Bounds on the charge gap of benzofuran in the Hubbard model

The molecule is C₈H₆O, with the SMILES c1ccc2occc2c1. Its nine heavy atoms, numbered in that order, have one π orbital each, and the 10 bonds are 1–2–…–9, 1–9 and 4–8. The Hamiltonian is H = −t Σ hᵢⱼ + Σ εᵢnᵢ + U Σ nᵢ↑nᵢ↓, where hᵢⱼ = Σσ (c†ᵢσ cⱼσ + h.c.) hops along a bond. Here t = 1 and U = 3, so energies are in units of t. The site energy εᵢ is −3.5 on oxygen 5, and 0 elsewhere.

E(N) is the lowest energy of this finite lattice model with N π electrons and any spin. We bound Δ = E(11) + E(9) − 2E(10), the model's ionization energy less its electron affinity.

Bounds are rounded outwards (lower ones down, upper ones up). Differences and percentages come from the printed numbers.

The Hückel levels are −4.0589, −2.0169, −1.3739, −0.9201, −0.6316, 0.8096, 1.0888, 1.4533 and 2.1497, so 10 free electrons close a shell below a gap of 1.4412. Atom by atom, the frontier orbitals are (0.04, 0.39, 0.21, −0.26, −0.10, 0.56, 0.46, −0.27, −0.37) at −0.6316 and (0.05, 0.40, −0.38, −0.10, 0.15, −0.54, 0.29, 0.31, −0.44) at 0.8096.

energy | N = 9 | N = 10 | N = 11 | second difference
free electrons | −17.3712 | −18.0028 | −17.1932 | 1.4412
least interaction energy | 0 | 3 | 6 | 0
best determinant found (upper bounds) | −10.342 | −9.417 | −7.010 | 1.482
Lanczos vector (upper bounds) | −11.233 | −10.437 | −7.906 | 1.735

The Lanczos vectors have spins 1/2, 0 and 1/2. To prove Δ > 0, lower bounds on E(9) and E(11) must add up to more than 2×(−10.437) = −20.874. For each N we minimize ⟨H⟩ over moments for which ⟨A†B⟩ is a positive semidefinite matrix and ⟨A†(Σnᵢ − N)⟩ = 0, and verify the dual solution in interval arithmetic. For N = 9 and 11 every multiplet has a member with total Sᶻ = ½, so that is fixed too. Rung 0 draws A and B from 1, cᵢσ, nᵢ, nᵢ↑nᵢ↓, cᵢ↑cᵢ↓ and the spins Sᵢ, and each later rung adds a family, all together with adjoints, spin-rotated images and i ↔ j.

rung | added | most moments | seconds | E(9) ≥ | E(10) ≥ | E(11) ≥ | Δ ≥ | Δ ≤
0 | – | 495 | 0.7 | −15.401 | −14.998 | −11.193 | −5.720 | 10.857
1 | nᵢ↓cᵢ↑ on the 9 atoms | 711 | 1.1 | −11.998 | −10.934 | −8.622 | 0.254 | 2.729
2 | Sᶻᵢcⱼ↑ + S⁻ᵢcⱼ↓ on the 10 bonds | 1644 | 7.8 | −11.603 | −10.658 | −8.223 | 1.048 | 2.177
3 | Sᶻᵢcₖ↑ + S⁻ᵢcₖ↓ on the 13 pairs i, k two bonds apart | 3859 | 65 | −11.501 | −10.572 | −8.152 | 1.221 | 2.005

Rung 1 is the first to prove Δ > 0. By the last, 10 electrons are favoured over both 9 and 11 for every chemical potential between −10.437 + 11.501 = 1.064 and −8.152 + 10.437 = 2.285. The last brackets on the three energies are 0.268, 0.135 and 0.246 wide, which makes that on Δ 0.784 wide, or 45% of the trial states' |Δ|.

Rung 2 gives these bounds when it is told less about the sector.

rung 2 with | E(9) ≥ | E(10) ≥ | E(11) ≥ | Δ ≥ | Δ ≤
no condition on Sᶻ | −11.663 | −10.658 | −8.277 | 0.934 | 2.177
only ⟨Σnᵢ⟩ = N | −11.663 | −10.658 | −8.277 | 0.934 | 2.177

These are some of the last rung's uncertified moments, with the trial states' in brackets.

moment | N = 9 | N = 10 | N = 11
⟨n₁⟩ | 0.936 (0.974) | 1.018 (1.016) | 1.123 (1.088)
⟨n₂⟩ | 0.916 (0.918) | 1.016 (1.013) | 1.153 (1.170)
⟨n₃⟩ | 0.919 (0.934) | 1.024 (1.022) | 1.159 (1.178)
⟨n₄⟩ | 0.898 (0.919) | 1.007 (1.006) | 1.108 (1.069)
⟨n₅⟩ | 1.710 (1.713) | 1.818 (1.823) | 1.861 (1.856)
⟨n₆⟩ | 0.852 (0.790) | 1.015 (1.016) | 1.130 (1.138)
⟨n₇⟩ | 0.920 (0.889) | 1.054 (1.056) | 1.153 (1.159)
Σ⟨nᵢ↑nᵢ↓⟩ | 1.523 (1.644) | 2.046 (2.108) | 2.654 (2.764)